A one-dimensional complex A₂B with contact forces

The real line holds two bosons A of mass 1 and charge −1 and one particle B of mass 1 and charge 3. H = Σpᵢ²/2mᵢ + Σgᵢⱼδ(xᵢ − xⱼ) over three pairs (ħ = 1), with the charges' products g(AA) = 1 and g(AB) = −3. Is A₂B stable, and where is the bottom E of its spectrum?

Decimal bounds, including those on the margin of stability, are rounded outwards (lower ones down, upper ones up). Percentages come from the printed bounds.

A pair of reduced mass μ has the cusp exp(−κ|x|), with κ = −μg: κ(AA) = −1 × 1/2 = −1/2 and κ(AB) = 3 × 1/2 = 3/2. So AB is bound at −½ × 3/2 × 3 = −9/4.

Hall–Post: the internal kinetic energy is the sum of the pairs' relative ones with weights (mᵢ + mⱼ)/3, and each weight divides that pair's energy. Dropping the AA repulsion leaves E ≥ −2 × (9/4)/(2/3) = −27/4 = −6.7500.

Barta: E is at least the least Hψ/ψ of any positive ψ. The product ψ of the three cusps cancels every δ, and decays in each gap at the rate a = Σκ of the pairs spanning it. With vᵢ = −∂ᵢ ln ψ/mᵢ, the two orderings up to reflection have
ordering | a | v | Hψ/ψ = −Σ½mv² | probability
AAB | 1, 3 | −1, −2, 3 | −1/2 − 2 − 9/2 = −7 | 2/5
ABA | 1, 1 | −1, 0, 1 | −1/2 − 1/2 = −1 | 3/5
The least value, in AAB, proves E ≥ −7. The probabilities go as 1/Πa, halved for ABA with no separate mirror image, and averaging gives E ≤ −17/5 = −3.4000.

The v need not be a gradient. Squaring ∂ᵢ + mᵢvᵢ proves E ≥ −max Σ½mv² whenever the separation speeds of two neighbours, before and after their exchange, add up to at least −2g: −2 for AA and 6 for AB. The optimum rounds to this, with v reversed and negated in mirror images.
ordering | v | Σ½mv²
AAB | −0.65, −1.65, 2.3 | 4.2175
ABA | −2.05, 0, 2.05 | 4.2025
In AAB, for instance, AA has 2 × (−1) = −2 and AB has 3.95 + 2.05 = 6 with ABA. Hence E ≥ −4.2175.

For an upper bound, let the rate in a gap depend freely on the two groups that it separates: a = 1.4 for A–AB and 2.7 for B–A₂.
ordering | probability | v | Σ½mv² | contacts Σga
AAB | 0.5091 | −1.4, −1.3, 2.7 | 5.470 | 1.4 − 8.1 = −6.7
ABA | 0.4909 | −1.4, 0, 1.4 | 1.960 | −4.2 − 4.2 = −8.4
The unrounded entries give E ≤ −3.7876, and sums of 3, 8 and 24 such functions, with identical particles told apart and then symmetrized, give −3.8846, −3.9075 and −3.9116 (0.50 s).

Against E ≤ −3.9116, relative gaps are 73% for Hall–Post, 79% for Barta and 7.7% for the unrounded v, whose bound is −4.2122 (4 ms). Dropping the AA repulsion lowers that to −4.824. Uncertified, the optimum's multipliers (and the trial state) give probability 0.641 (0.554) to AAB and 0.359 (0.446) to ABA, while ⟨δ⟩ is 0.42 (0.66) for AA and 1.47 (1.41) for AB.

Thresholds are −9/4 for A + AB and 0 for B + A₂. So A₂B is stable, by at least 1.6616 and at most 1.9622, against A + AB.